A ground-state mean from energy bounds: a cluster–Ising model on a tree of five sites

Each site has a spin ½ with Pauli matrices X, Y, Z, and a string is a product of these. Enclose ⟨O⟩ in any ground state, for
  (a) H = −3X₁Z₂ − Z₁X₂Z₃Z₄ − 3Z₂X₃ − 3Z₂X₄Z₅ − 2Z₄X₅ + 4Z₁Z₂ + 4Z₂Z₃ + Z₂Z₄ + Z₄Z₅
    O = Z₁X₂Z₃Z₄
  (b) H = −2X₁Z₂ − 2Z₁X₂Z₃Z₄ − 2Z₂X₃ − Z₂X₄Z₅ − 2Z₄X₅ − Y₁Y₂ − Y₂Y₃ + Y₂Y₄ + Y₄Y₅
    O = Z₂X₃ + Z₄X₅

Bounds are rounded outwards (lower ones down, upper ones up). Percentages come from the rounded numbers as printed.

(a) For an upper bound, start from the state with X₁Z₂ = Z₂X₃ = Z₁X₂Z₃Z₄ = Z₄X₅ = Z₂X₄Z₅ = 1. With c = cos θ and s = sin θ, U = exp(iθG/2) has U†PU = cP + i·sPG if P anticommutes with G. Apply U in turn for
  G = Y₁, c₁ = 21/29, s₁ = −20/29
  G = Y₃, c₂ = 21/29, s₂ = −20/29
  G = Y₄Z₅, c₃ = 24/25, s₃ = −7/25
Only products of the fixed strings have nonzero means in the starting state, so ⟨X₁Z₂⟩ = c₁ = 21/29, ⟨Z₁X₂Z₃Z₄⟩ = c₁c₂c₃ = 10584/21025, ⟨Z₂X₃⟩ = c₂ = 21/29, ⟨Z₂X₄Z₅⟩ = c₃ = 24/25, ⟨Z₄X₅⟩ = 1, ⟨Z₁Z₂⟩ = s₁ = −20/29, ⟨Z₂Z₃⟩ = s₂ = −20/29, ⟨Z₂Z₄⟩ = s₃ = −7/25, ⟨Z₄Z₅⟩ = 0. This gives ⟨H⟩ = −3·(21/29) − 10584/21025 − 3·(21/29) − 3·(24/25) − 2 + 4·(−20/29) + 4·(−20/29) − 7/25 ≤ −15.5254.

If K = H + λO has ⟨K⟩ ≥ L in every state, then in a ground state λ⟨O⟩ is at least L minus the trial energy.

For λ = 1, K = −3X₁Z₂ − 3Z₂X₃ − 3Z₂X₄Z₅ − 2Z₄X₅ + 4Z₁Z₂ + 4Z₂Z₃ + Z₂Z₄ + Z₄Z₅. On any set of mutually anticommuting strings P, Σ⟨P⟩² ≤ 1, because the operator Σ⟨P⟩P has the mean Σ⟨P⟩² and squares to that same number. These inequalities can be added with weights. The weighted sets
  9 × {X₁Z₂, Z₁Z₂}
  9 × {Z₂X₃, Z₂Z₃}
  5 × {Z₂X₄Z₅, Z₂Z₄}
  4 × {Z₄X₅, Z₄Z₅}
  1 × {Z₂X₄Z₅, Z₄Z₅}
add up to 9⟨X₁Z₂⟩² + 9⟨Z₂X₃⟩² + 6⟨Z₂X₄Z₅⟩² + 4⟨Z₄X₅⟩² + 9⟨Z₁Z₂⟩² + 9⟨Z₂Z₃⟩² + 5⟨Z₂Z₄⟩² + 5⟨Z₄Z₅⟩² ≤ 28. By Cauchy–Schwarz, with each squared coupling divided by its coefficient in that sum,
  ⟨K⟩² ≤ 28·(9/9 + 9/9 + 9/6 + 4/4 + 16/9 + 16/9 + 1/5 + 1/5) = 10654/45,
so ⟨O⟩ ≥ (−√(10654/45) + 15.5254) ≥ 0.138.

For λ = −4, K = −3X₁Z₂ − 5Z₁X₂Z₃Z₄ − 3Z₂X₃ − 3Z₂X₄Z₅ − 2Z₄X₅ + 4Z₁Z₂ + 4Z₂Z₃ + Z₂Z₄ + Z₄Z₅. The weighted sets
  7 × {X₁Z₂, Z₁Z₂}
  7 × {Z₂X₃, Z₂Z₃}
  6 × {Z₁X₂Z₃Z₄, Z₁Z₂}
  6 × {Z₁X₂Z₃Z₄, Z₂Z₃}
  5 × {Z₂X₄Z₅, Z₂Z₄}
  4 × {Z₄X₅, Z₄Z₅}
  1 × {Z₂X₄Z₅, Z₄Z₅}
add up to 7⟨X₁Z₂⟩² + 12⟨Z₁X₂Z₃Z₄⟩² + 7⟨Z₂X₃⟩² + 6⟨Z₂X₄Z₅⟩² + 4⟨Z₄X₅⟩² + 13⟨Z₁Z₂⟩² + 13⟨Z₂Z₃⟩² + 5⟨Z₂Z₄⟩² + 5⟨Z₄Z₅⟩² ≤ 36. By Cauchy–Schwarz,
  ⟨K⟩² ≤ 36·(9/7 + 25/12 + 9/7 + 9/6 + 4/4 + 16/13 + 16/13 + 1/5 + 1/5) = 164067/455,
so ⟨O⟩ ≤ (√(164067/455) − 15.5254)/4 ≤ 0.866.

Hence 0.138 ≤ ⟨O⟩ ≤ 0.866, which is 36% of [−1, 1]. Numerically (uncertified) ⟨O⟩ ≈ 0.462.

(b) For an upper bound, start from the state with X₁Z₂ = Z₂X₃ = Z₁X₂Z₃Z₄ = Z₄X₅ = Z₂X₄Z₅ = 1. Apply U in turn for
  G = Z₁X₂Z₃X₄Y₅, c₁ = 15/17, s₁ = −8/17
  G = Y₁X₂X₃, c₂ = 24/25, s₂ = 7/25
  G = X₁X₂Y₃, c₃ = 24/25, s₃ = 7/25
  G = Y₂X₄X₅, c₄ = 40/41, s₄ = −9/41
Then ⟨X₁Z₂⟩ = c₃c₄ = 192/205, ⟨Z₁X₂Z₃Z₄⟩ = c₁ = 15/17, ⟨Z₂X₃⟩ = c₂c₄ = 192/205, ⟨Z₂X₄Z₅⟩ = c₂c₃ = 576/625, ⟨Z₄X₅⟩ = c₄ = 40/41, ⟨Y₁Y₂⟩ = s₂ = 7/25, ⟨Y₂Y₃⟩ = s₃ = 7/25, ⟨Y₂Y₄⟩ = s₄ = −9/41, ⟨Y₄Y₅⟩ = s₁ = −8/17. This gives ⟨H⟩ = −2·(192/205) − 2·(15/17) − 2·(192/205) − 576/625 − 2·(40/41) − 7/25 − 7/25 − 9/41 − 8/17 ≤ −9.6339.

For λ = 3/2, K = −2X₁Z₂ − 2Z₁X₂Z₃Z₄ − (1/2)Z₂X₃ − Z₂X₄Z₅ − (1/2)Z₄X₅ − Y₁Y₂ − Y₂Y₃ + Y₂Y₄ + Y₄Y₅. The weighted sets
  2 × {Z₂X₃, Y₁Y₂}
  5 × {X₁Z₂, Y₂Y₃}
  3 × {X₁Z₂, Y₂Y₄}
  2 × {Z₄X₅, Y₂Y₄}
  3 × {Z₂X₄Z₅, Y₁Y₂}
  1 × {Z₂X₄Z₅, Y₂Y₃}
  7 × {Z₁X₂Z₃Z₄, Y₄Y₅}
add up to 8⟨X₁Z₂⟩² + 7⟨Z₁X₂Z₃Z₄⟩² + 2⟨Z₂X₃⟩² + 4⟨Z₂X₄Z₅⟩² + 2⟨Z₄X₅⟩² + 5⟨Y₁Y₂⟩² + 6⟨Y₂Y₃⟩² + 5⟨Y₂Y₄⟩² + 7⟨Y₄Y₅⟩² ≤ 23. By Cauchy–Schwarz,
  ⟨K⟩² ≤ 23·(4/8 + 4/7 + (1/4)/2 + 1/4 + (1/4)/2 + 1/5 + 1/6 + 1/5 + 1/7) = 11017/210,
so ⟨O⟩ ≥ (−√(11017/210) + 9.6339)/(3/2) ≥ 1.593.

For λ = −4, K = −2X₁Z₂ − 2Z₁X₂Z₃Z₄ − 6Z₂X₃ − Z₂X₄Z₅ − 6Z₄X₅ − Y₁Y₂ − Y₂Y₃ + Y₂Y₄ + Y₄Y₅. The weighted sets
  6 × {Z₂X₃, Y₁Y₂}
  2 × {X₁Z₂, Y₂Y₃}
  6 × {Z₄X₅, Y₂Y₄}
  1 × {Z₂X₄Z₅, Y₂Y₃}
  2 × {Z₁X₂Z₃Z₄, Y₄Y₅}
add up to 2⟨X₁Z₂⟩² + 2⟨Z₁X₂Z₃Z₄⟩² + 6⟨Z₂X₃⟩² + ⟨Z₂X₄Z₅⟩² + 6⟨Z₄X₅⟩² + 6⟨Y₁Y₂⟩² + 3⟨Y₂Y₃⟩² + 6⟨Y₂Y₄⟩² + 2⟨Y₄Y₅⟩² ≤ 17. By Cauchy–Schwarz,
  ⟨K⟩² ≤ 17·(4/2 + 4/2 + 36/6 + 1 + 36/6 + 1/6 + 1/3 + 1/6 + 1/2) = 1853/6,
so ⟨O⟩ ≤ (√(1853/6) − 9.6339)/4 ≤ 1.985.

Hence 1.593 ≤ ⟨O⟩ ≤ 1.985, which is 9.8% of [−2, 2]. Numerically ⟨O⟩ ≈ 1.913.